Random isotopes in a harmonic rock-salt lattice: the zero-point energy

Atoms of mass 1 (A) and 2 (B) on the infinite rock-salt lattice (simple cubic, with A and B sites alternating) have one displacement x each. An A site (1/2 of all) has 6 neighbours, and a B site has 6 neighbours. A bond costs ½K(x_i − x_j)², with K = 1. Independently, with probability 1/4, each atom has its mass multiplied by 4.
Bound the quantum ground-state energy per atom, e, with ħ = 1.

Bounds and ranges, including those in percent, are rounded outwards (lower ends down, upper ends up). Gaps and other percentages come from the printed bounds.

Let ξ = 1 or 1/4 be the factor on an atom's inverse mass, so that ξ_k = ⟨ξᵏ⟩ = 13/16, 49/64, 193/256, 769/1024, 3073/4096. With D the force-constant matrix in mass-weighted coordinates, e = ½ tr √D per atom. This is 1.01975 to 1.01979 if every ξ = 1, and 0.50987 to 0.50990 if every ξ = 1/4. It is jointly concave in the ξ's and, as a trace norm, jointly convex in their square roots. By Jensen's inequality, the uniform crystal with ξ = 13/16 gives e ≤ 0.9193, and that with ξ = 49/64 = ⟨√ξ⟩² gives e ≥ 0.8922. The latter is also the energy of two pure domains, up to rounding.

At most μ₀ = 1 mode per atom can have ω > 0. The moments μ_k = tr Dᵏ per atom are sums over closed walks on the atoms. Staying has the weight 6/m on A and 6/m on B, and stepping along a bond −K/m. Using one atom j times brings a factor ξ_j:
μ₁ = (9/2)ξ₁ = 117/32
μ₂ = (45/2)ξ₂ + 3ξ₁² = 4917/256
μ₃ = (243/2)ξ₃ + (81/2)ξ₁ξ₂ = 239193/2048
μ₄ = (1377/2)ξ₄ + 270ξ₁ξ₃ + (219/2)ξ₂² + 15ξ₁²ξ₂ + 6ξ₁⁴ ≈ 756.8188
μ₅ = (8019/2)ξ₅ + (3645/2)ξ₁ξ₄ + (4995/4)ξ₂ξ₃ + (675/4)ξ₁²ξ₃ + (675/4)ξ₁ξ₂² + 135ξ₁³ξ₂ ≈ 5060.723

Now 2e sums ω over the modes, and μ_k sums ω²ᵏ. By Hölder's inequality, e ≤ ½√(μ₀μ₁) ≤ 0.9561 and e ≥ ½√(μ₁³/μ₂) ≥ 0.7976. Polynomials that are nonnegative for ω ≥ 0 and have no odd power beyond ω, summed over the modes, do better:
(ω − 1.5)²(ω − 2.5)²(ω² + 8ω + 19.75) = ω⁶ − 20.75ω⁴ + 238.1875ω² − 480ω + 277.734375 ≥ 0, so 960e ≤ 277.734375μ₀ + 238.1875μ₁ − 20.75μ₂ + μ₃, or e ≤ 0.9030.
ω(ω − 1.5)²(ω − 2.5)²(316ω³ + 2528ω² + 7201ω + 7680) = 316ω⁸ − 5597ω⁶ + 36387.25ω⁴ − 129135.9375ω² + 108000ω ≥ 0, so 216000e ≥ 129135.9375μ₁ − 36387.25μ₂ + 5597μ₃ − 316μ₄, or e ≥ 0.8694.

Such polynomials with n double roots need the moments up to μ_2n, and the best roots are Gauss nodes. The moments are exact, from an expansion in the fluctuations of ξ with the listed number of terms.
n | μ_2n/μ_(2n−1) | terms | e ≥ | e ≤ | gap/upper bound | seconds from n − 1 to n
2 | 6.48 | 260 | 0.8716 | 0.9011 | 3.3% | 0.003
3 | 6.81 | 2196 | 0.8826 | 0.8956 | 1.5% | 0.008
4 | 6.98 | 17372 | 0.8900 | 0.8940 | 0.45% | 0.04
5 | 7.13 | 133252 | 0.89135 | 0.89356 | 0.25% | 0.4
6 | 7.26 | 1009256 | 0.89244 | 0.89340 | 0.11% | 4
In all, 0.89244 ≤ e ≤ 0.89340.

The random mixture lies 0.01% to 0.13% above two pure domains, so zero-point motion strictly favours demixing. At other probabilities, with n = 5 or the domains for the lower bound:
probability | μ₁ | μ₂ | e ≥ | e ≤ | excess over domains
0.1 | 4.1625 | 22.9575 | 0.96876 (domains) | 0.96951 | at most 0.078%
0.5 | 2.8125 | 13.125 | 0.76481 (domains) | 0.76641 | at most 0.21%
0.75 | 1.96875 | 7.2539 | 0.63734 (domains) | 0.63871 | at most 0.22%
0.9 | 1.4625 | 3.8325 | 0.56085 (domains) | 0.56183 | at most 0.18%